Lattice gas on the square bilayer, with V₁, V₁′, V₂, V₂′ and V₄

The infinite square bilayer consists of the integer points (x, y, z) with z = 0 or 1, with metric R² = x² + y² + z². Each site has an occupation n = 0 or 1, and H = Σ V nᵢnⱼ, counting each pair once, with couplings labelled by symmetry class.

class | R² | example | pairs per site
1 | 1 | (0,0,0) to (1,0,0), Δz = 0 | 2
1′ | 1 | (0,0,0) to (0,0,1), Δz = ±1 | 1/2
2 | 2 | (0,0,0) to (1,0,1), Δz = ±1 | 2
2′ | 2 | (0,0,0) to (1,1,0), Δz = 0 | 2
4 | 4 | (0,0,0) to (2,0,0) | 2

Bound the least energy per site E₀ at each density θ from 0 to 1/2, for (V₁, V₁′, V₂, V₂′, V₄) = (20, −17, 4, 14, 2), (3, 1, 2, 3, 1), (20, 22, −9, 4, 21) and (12, 13, 5, 3, 2).

With spatial averages θ = ⟨n⟩ and P = ⟨nᵢnⱼ⟩, the energy per site is E = 2V₁P₁ + (1/2)V₁′P₁′ + 2V₂P₂ + 2V₂′P₂′ + 2V₄P₄. An inequality that holds in every state of a small cluster can be averaged over all the cluster's symmetry images. That makes it a linear constraint on these moments in any configuration, periodic or not. Below, a, b, c, … are the values on a cluster's sites, in order, and brackets give the classes of their pairs. Coexisting domains of two structures attain the chord between their points (θ, E). Kanamori's method proves a chord to be E₀ by writing E minus the chord as a sum of nonnegative terms.

For (20, −17, 4, 14, 2), E = 40P₁ − (17/2)P₁′ + 8P₂ + 28P₂′ + 4P₄. A search of periodic cells suggests these structures, with moments (θ, P₁, P₁′, P₂, P₂′, P₄):
I: the empty lattice; (0, 0, 0, 0, 0, 0); E = 0
II: particles only where 2x − y ≡ 0 mod 5 (10-site cell); (1/5, 0, 1/5, 0, 0, 0); E = −17/10
III: particles only where 2x + y ≡ 0 mod 4 (8-site cell); (1/4, 0, 1/4, 0, 0, 1/8); E = −13/8
IV: particles only where 2x − y ≡ 0, 1 mod 5 (10-site cell); (2/5, 1/10, 2/5, 1/10, 1/10, 1/10); E = 23/5
V: particles only where y ≡ 0 mod 2 (4-site cell); (1/2, 1/4, 1/2, 1/4, 0, 1/2); E = 39/4

On the pair a (0,0,0), b (0,0,1) [in class 1′], L₁ = ⟨b(1−a)⟩ = θ − P₁′ ≥ 0.
Chord I–II is exact, as E + (17/2)θ = (17/2)L₁ + 40P₁ + 8P₂ + 28P₂′ + 4P₄ ≥ 0.
On the centred square a (0,−1,0), b (−1,0,0), c (0,0,0), d (1,0,0), e (0,1,0) [ac, bc, cd, ce in class 1; ab, ad, be, de in 2′; ae, bd in 4], the integer N = a+b+c+d+e has ⟨N⟩ = 5θ and ⟨N²⟩ = 5θ + 8P₁ + 8P₂′ + 4P₄, so (N−1)(N−2) ≥ 0 gives L₂ = 1 − 5θ + 4P₁ + 4P₂′ + 2P₄ ≥ 0.
Chord II–III is exact, as E − ((3/2)θ − 2) = (17/2)L₁ + 2L₂ + 32P₁ + 8P₂ + 20P₂′ ≥ 0.
On (0,0,0), (1,0,0), (0,0,1) [ab in 1; ac in 1′; bc in 2], (b+c−a)(b+c−a−1) ≥ 0 gives L₃ = θ − P₁ − P₁′ + P₂ ≥ 0.
On the square a (0,0,0), b (1,0,0), c (0,1,0), d (1,1,0) [ab, ac, bd, cd in 1; ad, bc in 2′], N = a+b+c+d has ⟨N⟩ = 4θ and ⟨N²⟩ = 4θ + 8P₁ + 4P₂′, so (N−1)(N−2) ≥ 0 gives L₄ = 1 − 4θ + 4P₁ + 2P₂′ ≥ 0.
Chord III–IV is exact, as E − ((83/2)θ − 12) = (1/2)L₁ + 2L₂ + 8L₃ + 10L₄ ≥ 0.
On the sites of L₂, N = a+b+c+d+e has ⟨N⟩ = 5θ and ⟨N²⟩ = 5θ + 8P₁ + 8P₂′ + 4P₄, so (N−2)(N−3) ≥ 0 gives L₅ = 3 − 10θ + 4P₁ + 4P₂′ + 2P₄ ≥ 0.
Chord IV–V is exact, as E − ((103/2)θ − 16) = (1/2)L₁ + 8L₃ + 10L₄ + 2L₅ ≥ 0.

So at chemical potential μ the ground state has θ = 1/5 for −17/2 < μ < 3/2, θ = 1/4 for 3/2 < μ < 83/2 and θ = 2/5 for 83/2 < μ < 103/2. A linear program at fixed θ also bounds E₀, starting from the range that the one-site moment leaves each term alone (Fréchet's inequalities). The table gives its bound at the θ of II, III, IV and V as larger clusters are admitted, and the worst gap there, relative to the 65/8 by which V beats a random arrangement with the same θ, which has E = 143/8.

θ | 1/5 | 1/4 | 2/5 | 1/2 | gap
each term alone (Fréchet) | −17/10 | −17/8 | −17/5 | −17/4 | 172%
plus L on ≤ 3 sites | −17/10 | −17/8 | −17/5 | −17/4 | 172%
plus L on ≤ 4 sites | −17/10 | −17/8 | 19/5 | 31/4 | 25%
plus L on ≤ 5 sites | −17/10 | −13/8 | 23/5 | 39/4 | 0

For (3, 1, 2, 3, 1), E = 6P₁ + (1/2)P₁′ + 4P₂ + 6P₂′ + 2P₄. The candidates are:
I: θ = 0, E = 0
VI: particles only where 2x − y + 3z ≡ 0 mod 6 (12-site cell); (1/6, 0, 0, 0, 0, 0); E = 0
II: θ = 1/5, E = 1/10
III: θ = 1/4, E = 3/8
VII: particles only where x − y ≡ 0 mod 3 (6-site cell); (1/3, 0, 1/3, 0, 1/6, 0); E = 7/6
IV: θ = 2/5, E = 2
VIII: particles only where y + z ≡ 0 mod 2 (4-site cell); (1/2, 1/4, 0, 1/4, 0, 1/2); E = 7/2

Chord I–VI is exact, as E = 6P₁ + (1/2)P₁′ + 4P₂ + 6P₂′ + 2P₄ ≥ 0.
On a (0,−1,0), b (−1,0,0), c (0,0,0), d (1,0,0), e (0,1,0), f (0,0,1) [ac, bc, cd, ce in 1; cf in 1′; af, bf, df, ef in 2; ab, ad, be, de in 2′; ae, bd in 4], N = a+b+c+d+e+f has ⟨N⟩ = 6θ and ⟨N²⟩ = 6θ + 8P₁ + 2P₁′ + 8P₂ + 8P₂′ + 4P₄, so (N−1)(N−2) ≥ 0 gives L₆ = 1 − 6θ + 4P₁ + P₁′ + 4P₂ + 4P₂′ + 2P₄ ≥ 0.
Chord VI–II is exact, as E − (3θ − 1/2) = (1/2)L₆ + 4P₁ + 2P₂ + 4P₂′ + P₄ ≥ 0.
Chord II–III is exact, as E − ((11/2)θ − 1) = (1/2)L₁ + L₆ + 2P₁ + 2P₂′ ≥ 0.
On the regular tetrahedron a (0,0,0), b (1,1,0), c (1,0,1), d (0,1,1) [ac, ad, bc, bd in 2; ab, cd in 2′], N = a+b+c+d has ⟨N⟩ = 4θ and ⟨N²⟩ = 4θ + 8P₂ + 4P₂′, so (N−1)(N−2) ≥ 0 gives L₇ = 1 − 4θ + 4P₂ + 2P₂′ ≥ 0.
Chord III–VII is exact, as E − ((19/2)θ − 2) = (1/2)L₂ + (1/2)L₄ + (1/2)L₆ + (1/2)L₇ ≥ 0.
On the sites of L₆, N = a+b+c+d+e+f has ⟨N⟩ = 6θ and ⟨N²⟩ = 6θ + 8P₁ + 2P₁′ + 8P₂ + 8P₂′ + 4P₄, so (N−2)(N−3) ≥ 0 gives L₈ = 3 − 12θ + 4P₁ + P₁′ + 4P₂ + 4P₂′ + 2P₄ ≥ 0.
Chord VII–IV is exact, as E − ((25/2)θ − 3) = (1/2)L₂ + (1/2)L₄ + (1/2)L₇ + (1/2)L₈ ≥ 0.
Chord IV–VIII is exact, as E − (15θ − 4) = (1/2)L₄ + (1/2)L₅ + (1/2)L₇ + (1/2)L₈ ≥ 0.
So θ = 1/6 for 0 < μ < 3, θ = 1/5 for 3 < μ < 11/2, θ = 1/4 for 11/2 < μ < 19/2, θ = 1/3 for 19/2 < μ < 25/2 and θ = 2/5 for 25/2 < μ < 15. At θ = 1/2 the linear program's bound, with Fréchet's inequalities always kept, drops from 7/2 to 13/4 without L₄, 13/4 without L₅, 33/10 without L₇ and 3 without L₈. No other single L matters there.

For (20, 22, −9, 4, 21), E = 40P₁ + 11P₁′ − 18P₂ + 8P₂′ + 42P₄. The candidates are:
I: θ = 0, E = 0
IX: particles only at (0,0,0), (2,1,0), (1,2,0), (3,3,0), (3,0,1), (1,1,1), (2,2,1), (0,3,1), with periods (4,0,0), (0,4,0) (32-site cell); (1/4, 0, 0, 1/8, 1/16, 0); E = −7/4
X: particles only where x − y − z ≡ 0 mod 3 (6-site cell); (1/3, 0, 0, 1/6, 1/6, 0); E = −5/3
XI: particles only where 6x − y − 2z ≡ 0, 1, 4, 5, 8, 11 mod 14 (28-site cell); (3/7, 1/7, 0, 3/14, 5/28, 0); E = 23/7
XII: particles only where x − y + 2z ≡ 0, 1 mod 4 (8-site cell); (1/2, 1/4, 0, 1/4, 1/4, 0); E = 15/2

On (0,0,0), (2,0,0), (1,0,1) [ac, bc in 2; ab in 4], (a+b−c)(a+b−c−1) ≥ 0 gives L₉ = θ − 2P₂ + P₄ ≥ 0.
On the tetrahedron a (−1,0,0), b (1,0,0), c (0,1,0), d (0,0,1) [ad, bd, cd in 2; ac, bc in 2′; ab in 4], N = a+b+c−d has ⟨N⟩ = 2θ and ⟨N²⟩ = 4θ − 6P₂ + 4P₂′ + 2P₄, so N(N−1) ≥ 0 gives L₁₀ = θ − 3P₂ + 2P₂′ + P₄ ≥ 0.
Chord I–IX is exact, as E + 7θ = 3L₉ + 4L₁₀ + 40P₁ + 11P₁′ + 35P₄ ≥ 0.
Chord IX–X is exact, as E − (θ − 2) = 2L₂ + 9L₉ + 32P₁ + 11P₁′ + 29P₄ ≥ 0.
On (0,0,0), (1,0,0), (2,0,0) [ab, bc in 1; ac in 4], (a+b+c−1)(a+b+c−2) ≥ 0 gives L₁₁ = 1 − 3θ + 2P₁ + P₄ ≥ 0.
On a (0,0,0), b (1,0,0), c (2,0,0), d (0,1,0), e (1,1,0), f (2,1,0), g (1,2,0), add these lines, whose means follow the arrows:
  g − 2(a + b + c + d + e + f) → −11θ
  ab + ad + bc + be + cf + de + ef → 7P₁
  ae + bd + bf + ce → 4P₂′
  2ac + df → 3P₄
  af + cd − (ag + cg) → 0, in a further class 5, with R² = 5
Over 2⁷ states the least sum is −3, so L₁₂ = 3 − 11θ + 7P₁ + 4P₂′ + 3P₄ ≥ 0.
Chord X–XI is exact, as E − (52θ − 19) = 9L₉ + 13L₁₁ + 2L₁₂ + 11P₁′ + 14P₄ ≥ 0.
Chord XI–XII is exact, as E − (59θ − 22) = 2L₅ + 9L₉ + 16L₁₁ + 11P₁′ + 13P₄ ≥ 0.
So θ = 1/4 for −7 < μ < 1, θ = 1/3 for 1 < μ < 52 and θ = 3/7 for 52 < μ < 59. At θ = 1/2 the linear program's bound drops from 15/2 to 5 without L₉ and 33/14 without L₁₁. No other single L matters there.

For (12, 13, 5, 3, 2), E = 24P₁ + (13/2)P₁′ + 10P₂ + 6P₂′ + 4P₄. The candidates are:
I: θ = 0, E = 0
VI: θ = 1/6, E = 0
XIII: particles only where x − y + 2z ≡ 0 mod 4 (8-site cell); (1/4, 0, 0, 0, 1/8, 0); E = 3/4
X: θ = 1/3, E = 8/3
XIV: particles only where x + y ≡ 0 mod 2 (4-site cell); (1/2, 0, 1/2, 0, 1/2, 1/2); E = 33/4

Chord I–VI is exact, as E = 24P₁ + (13/2)P₁′ + 10P₂ + 6P₂′ + 4P₄ ≥ 0.
Chord VI–XIII is exact, as E − (9θ − 3/2) = (3/2)L₆ + 18P₁ + 5P₁′ + 4P₂ + P₄ ≥ 0.
On a (−1,0,0), b (0,0,0), c (1,0,0), d (0,0,1) [ab, bc in 1; bd in 1′; ad, cd in 2; ac in 4], N = a+b+c+d has ⟨N⟩ = 4θ and ⟨N²⟩ = 4θ + 4P₁ + 2P₁′ + 4P₂ + 2P₄, so (N−1)(N−2) ≥ 0 gives L₁₃ = 1 − 4θ + 2P₁ + P₁′ + 2P₂ + P₄ ≥ 0.
On a (0,0,0), b (1,0,0), c (2,0,0), d (0,1,0), e (1,1,0), f (0,0,1), g (1,0,1), k (0,1,1), l (1,1,1), add:
  −2(a + b + d + e + f + g + k) → −14θ
  3ab + 2bc + ad + be + de + fg + fk + gl + kl → 12P₁
  af + bg + dk + el → 4P₁′
  ag + ak + bf + df + dl + eg + ek − bl → 6P₂
  ae + bd + fl + gk → 4P₂′
  2ac → 2P₄
  bk + dg + ef − al − 2cl → 0, in a further class 3, with R² = 3
Over 2⁹ states the least sum is −3, so L₁₄ = 3 − 14θ + 12P₁ + 4P₁′ + 6P₂ + 4P₂′ + 2P₄ ≥ 0.
Chord XIII–X is exact, as E − (23θ − 5) = (1/2)L₁₃ + (3/2)L₁₄ + 5P₁ + (1/2)P₄ ≥ 0.
On the square a (0,0,0), b (1,0,0), c (0,0,1), d (1,0,1) [ab, cd in 1; ac, bd in 1′; ad, bc in 2], N = a+b+c+d has ⟨N⟩ = 4θ and ⟨N²⟩ = 4θ + 4P₁ + 4P₁′ + 4P₂, so (N−1)(N−2) ≥ 0 gives L₁₅ = 1 − 4θ + 2P₁ + 2P₁′ + 2P₂ ≥ 0.
Chord X–XIV is exact, as E − ((67/2)θ − 17/2) = 3L₄ + (1/2)L₁₁ + (7/2)L₁₃ + (3/2)L₁₅ + P₁ ≥ 0.
So θ = 1/6 for 0 < μ < 9, θ = 1/4 for 9 < μ < 23 and θ = 1/3 for 23 < μ < 67/2. At θ = 1/2 the linear program's bound drops from 33/4 to 22/3 without L₄, 97/12 without L₁₁ and 15/2 without L₁₅. No other single L matters there.

The searches whose results were kept took 0.4 s, with candidate clusters and inequalities already listed.